Is Seidl's plan optimal for three electrons with a softened Coulomb repulsion?

On a continuous line, the unit cells from x = 0 to 7 have constant densities ρ = A 0.2, B 0.25, C 0.3, D 0.35, E 0.5, F 0.6, G 0.8. Pairs at distance d repel with w = 1/√(d² + 2.25). V is the least mean repulsion of any plan, a joint distribution of the 3 positions with density ρ.

Bounds on V are rounded outwards (lower ones down, upper ones up), and percentages come from the printed numbers. Numbers after “at least” are rounded down, and those after “within” up, as is the constant κ.

With ∫xρ = 13.2 and ∫x²ρ = 69.100, the mean d² of a pair is at most (69.100 − 174.24/3) = 11.02, which would need a fixed centre of mass. As w is falling and convex in d², V ≥ 0.823.

The running totals of ρ are 0.2, 0.45, 0.75, 1.1, 1.6, 2.2, 3. Seidl's plan puts particles where they reach t, t + 1 and t + 2, for t uniform in (0, 1), moving linearly through
t | positions | repulsion, at the unrounded positions
0 | 0, 3.71, 5.67 | 0.826
0.1 | 0.5, 4, 5.83 | 0.865
0.2 | 1, 4.2, 6 | 0.901
0.45 | 2, 4.7, 6.31 | 0.997
0.6 | 2.5, 5, 6.5 | 1.048
0.75 | 3, 5.25, 6.69 | 1.102
1 | 3.71, 5.67, 7 | 1.181
Integrating over t gives V ≤ 1.009562. The plan would be optimal if w were convex in d, but w is concave below d ≈ 1.06. The tangent at d = 1.91 stays under w down to 0, and using it on that stretch makes w convex and gives V ≥ 1.005761. The two differ because neighbours come within 1.34.

A plan on cell centres becomes a continuous one, with the same distances, when all particles slide together across their cells. This one gives V ≤ 1.040:
probability | cells | d | repulsion, rounded
0.1 | ADF | 3, 5, 2 | 0.2981 + 0.1916 + 0.4000 = 0.8897
0.1 | AEG | 4, 6, 2 | 0.2341 + 0.1617 + 0.4000 = 0.7958
0.25 | BEG | 3, 5, 2 | 0.2981 + 0.1916 + 0.4000 = 0.8897
0.15 | CEG | 2, 4, 2 | 0.4000 + 0.2341 + 0.4000 = 1.0341
0.1 | CFF | 3, 3, 0 | 0.2981 + 0.2981 + 0.6667 = 1.2629
0.05 | CFG | 3, 4, 1 | 0.2981 + 0.2341 + 0.5547 = 1.0869
0.25 | DFG | 2, 3, 1 | 0.4000 + 0.2981 + 0.5547 = 1.2528

For a lower bound, take any plan and round each coordinate up or down at random, independently and without bias, to a mesh of spacing h. That adds a variance of h²/6 on average, so if w″ ≤ κ the repulsion rises by at most κh²/6 for each pair, or κh²/2 in all. Here w″ peaks at d² = 3.375, and κ = 0.06 suffices. Whatever the plan, each cell's weight goes equally to its ends, giving node occupations m. So for any potential u on the nodes, the rounded plan costs at least the mesh bound, Σmu + min(repulsion − Σu), minimized over all their configurations. For h = 1, with an optimal u rounded:
x = 0, 1, 2, 3, 4, 5, 6, 7: m = 0.1, 0.225, 0.275, 0.325, 0.425, 0.55, 0.7, 0.4; u = 0, 0.094, 0.238, 0.383, 0.57, 0.623, 0.654, 0.457
Rounded down, Σmu is 1.4365 and the minimum is −0.4290, with particles at 3, 5 and 7.

Finer meshes, with upper bounds from sliding plans across cells of side h (the best of which stands for V in gap/V), give
h | nodes | mesh bound | κh²/2, rounded up | V ≥ | V ≤ | gap/V | time
1 | 8 | 1.007 | 0.030 | 0.977 | 1.040 | 6.2% | 0.02 s
1/2 | 15 | 1.0088 | 0.0075 | 1.0013 | 1.0171 | 1.6% | 0.01 s
1/4 | 29 | 1.0096 | 0.0019 | 1.0077 | 1.0114 | 0.37% | 0.02 s
1/8 | 57 | 1.00955 | 0.00047 | 1.00908 | 1.01005 | 0.096% | 0.05 s
1/16 | 113 | 1.009550 | 0.000118 | 1.009432 | 1.009684 | 0.025% | 0.2 s
1/32 | 225 | 1.009562 | 0.000030 | 1.009532 | 1.009590 | 0.0057% | 1 s

The best of these bounds are 1.009532 ≤ V ≤ 1.009562, so Seidl's plan is within 0.0030%, but not proved optimal. Changing the range in w = 1/√(d² + s), and taking the better of the mesh h = 1/16 and the bounds from Seidl's plan:
s | V ≥ | V ≤ | Seidl's plan | which is
0.25 | 1.2148 | 1.2149 | 1.2149 | optimal, as the tangent at d = 0.64 leaves w unchanged at all its distances
1 | 1.1200 | 1.1201 | 1.1201 | optimal, as the tangent at d = 1.28 leaves w unchanged at all its distances
6.25 | 0.81167 | 0.81175 | 0.81331 | too high by at least 0.19%
20.25 | 0.55596 | 0.55599 | 0.56066 | too high by at least 0.83%